A trapped particle with a non-parabolic dispersion

(a) A particle on the line has the energy K + 4x², with ħ = 1 and K = 8p⁶ − p⁴ − 8p³, where p is its momentum. Enclose its lowest level, written 4E₀.
(b) As in (a), with K = 8p⁶ − 2p⁴ − 8p³.
(c) As in (a), with K = 8p⁶ − 4p⁴ − 8p³.

Bounds are rounded outwards (lower ones down, upper ones up). Gaps and percentages come from the rounded numbers as printed.

(a) In momentum space the trap acts as the kinetic energy and K as the potential. Renaming p as x and dividing by 4 gives H = −d²/dx² + V. Here V = 2x⁶ − x⁴/4 − 2x³.

For real W(x), integrating ‖ψ′ + Wψ‖² by parts gives H = A†A + U, with A = d/dx + W and U = V + W′ − W². As A†A ≥ 0, E₀ ≥ inf U, and a number lies under U if the difference can be written with no negative term.

With W = ax³, U = (2 − a²)x⁶ − x⁴/4 − 2x³ + 3ax², and inf U is largest near a = 0.358. For W = x³,
  W′ = 3x² and W² = x⁶
  U = x⁶ − x⁴/4 − 2x³ + 3x²
  U = x²(x − 1)²[(x + 1)² + 10/7] + (9/28)x²(x + 4/3)² ≥ 0
so E₀ ≥ 0.

With W = bx³ + ax, U = (2 − b²)x⁶ − (2ab + 1/4)x⁴ − 2x³ + (3b − a²)x² + a, and inf U is largest near a = 0.666 and b = 0.875. For W = 4x³/5 + 3x/5,
  W′ = 12x²/5 + 3/5 and W² = 16x⁶/25 + 24x⁴/25 + 9x²/25
  U = 34x⁶/25 − 121x⁴/100 − 2x³ + 51x²/25 + 3/5
  U − 3/5 = 34x⁶/25 − 121x⁴/100 − 2x³ + 51x²/25 = x²(x − 1)²[(34/25)(x + 1)² + 67/475] + (2601/1900)x²(x − 32/51)² ≥ 0
so E₀ ≥ 3/5 = 0.6.

Upper bound. The mean energy of any trial state is at least E₀. Take ψ = φ = e^(−(x − 1/6)²), so that ψ′/φ = 1/3 − 2x. Averaging over the normalized φ², x is Gaussian with mean 1/6 and variance 1/4, so ⟨x⟩ = 1/6, ⟨x²⟩ = 5/18, ⟨x³⟩ = 7/54, ⟨x⁴⟩ = 149/648 and ⟨x⁶⟩ = 3679/11664. Then
  kinetic = ⟨4x² − 4x/3 + 1/9⟩ = 10/9 − 2/9 + 1/9 = 1
  potential = ⟨2x⁶ − x⁴/4 − 2x³⟩ = 3679/5832 − 149/2592 − 7/27 = 7327/23328
and E₀ ≤ 1 + 7327/23328 = 30655/23328 < 1.32.

So 0.60 ≤ E₀ ≤ 1.32, a gap of 40% of the zero-point energy (1.78). Numerically (uncertified) E₀ ≈ 1.174. On the same scale the lower bounds 0.00 and 0.60 miss it by 66% and 32%, and the upper by 8.2%.

(b) Here V = 2x⁶ − x⁴/2 − 2x³.

With W = ax³, U = (2 − a²)x⁶ − x⁴/2 − 2x³ + 3ax², and inf U is largest near a = 0.402. For W = x³,
  W′ = 3x² and W² = x⁶
  U = x⁶ − x⁴/2 − 2x³ + 3x²
  U = x²(x − 1)²[(x + 1)² + 4/3] + (1/6)x²(x + 2)² ≥ 0
so E₀ ≥ 0.

With W = bx³ + ax, U = (2 − b²)x⁶ − (2ab + 1/2)x⁴ − 2x³ + (3b − a²)x² + a, and inf U is largest near a = 0.583 and b = 0.875. For W = 5x³/6 + 7x/12,
  W′ = 5x²/2 + 7/12 and W² = 25x⁶/36 + 35x⁴/36 + 49x²/144
  U = 47x⁶/36 − 53x⁴/36 − 2x³ + 311x²/144 + 7/12
  U − 1/2 = (x − 1)²[(47/36)x²(x + 1)² + (41/36)(x + 5/41)² + 211/8118] + (361/1584)(x − 8/19)² ≥ 0
so E₀ ≥ 1/2 = 0.5.

Upper bound. Take ψ = φ = e^(−(x − 1/4)²), so that ψ′/φ = 1/2 − 2x. Averaging over the normalized φ², x is Gaussian with mean 1/4 and variance 1/4, so ⟨x⟩ = 1/4, ⟨x²⟩ = 5/16, ⟨x³⟩ = 13/64, ⟨x⁴⟩ = 73/256 and ⟨x⁶⟩ = 1741/4096. Then
  kinetic = ⟨4x² − 2x + 1/4⟩ = 5/4 − 1/2 + 1/4 = 1
  potential = ⟨2x⁶ − x⁴/2 − 2x³⟩ = 1741/2048 − 73/512 − 13/32 = 617/2048
and E₀ ≤ 1 + 617/2048 = 2665/2048 < 1.31.

So 0.50 ≤ E₀ ≤ 1.31, a gap of 44% of the zero-point energy (1.85). Numerically (uncertified) E₀ ≈ 1.112. On the same scale the lower bounds 0.00 and 0.50 miss it by 60% and 33%, and the upper by 11%.

(c) Here V = 2x⁶ − x⁴ − 2x³.

With W = ax³, U = (2 − a²)x⁶ − x⁴ − 2x³ + 3ax², and inf U is largest near a = 0.509. For W = x³,
  W′ = 3x² and W² = x⁶
  U = x⁶ − x⁴ − 2x³ + 3x²
  U = x²(x² − 1)² + x²(x − 1)² + x² ≥ 0
so E₀ ≥ 0.

With W = bx³ + ax, U = (2 − b²)x⁶ − (2ab + 1)x⁴ − 2x³ + (3b − a²)x² + a, and inf U is largest near a = 0.397 and b = 0.886. For W = x³ + x/3,
  W′ = 3x² + 1/3 and W² = x⁶ + 2x⁴/3 + x²/9
  U = x⁶ − 5x⁴/3 − 2x³ + 26x²/9 + 1/3
  U − 1/3 = x⁶ − 5x⁴/3 − 2x³ + 26x²/9 = x²(x − 7/6)²[(x + 7/6)² + 5/9] + (1/2)x²(x − 19/27)² + 379x²/11664 ≥ 0
so E₀ ≥ 1/3 > 0.33.

Upper bound. Take ψ = φ = e^(−(x − 1/4)²), so that ψ′/φ = 1/2 − 2x. Averaging over the normalized φ², x is Gaussian with mean 1/4 and variance 1/4, so ⟨x⟩ = 1/4, ⟨x²⟩ = 5/16, ⟨x³⟩ = 13/64, ⟨x⁴⟩ = 73/256 and ⟨x⁶⟩ = 1741/4096. Then
  kinetic = ⟨4x² − 2x + 1/4⟩ = 5/4 − 1/2 + 1/4 = 1
  potential = ⟨2x⁶ − x⁴ − 2x³⟩ = 1741/2048 − 73/256 − 13/32 = 325/2048
and E₀ ≤ 1 + 325/2048 = 2373/2048 < 1.16.

So 0.33 ≤ E₀ ≤ 1.16, a gap of 41% of the zero-point energy (2.04). Numerically (uncertified) E₀ ≈ 0.974. On the same scale the lower bounds 0.00 and 0.33 miss it by 48% and 32%, and the upper by 9.1%.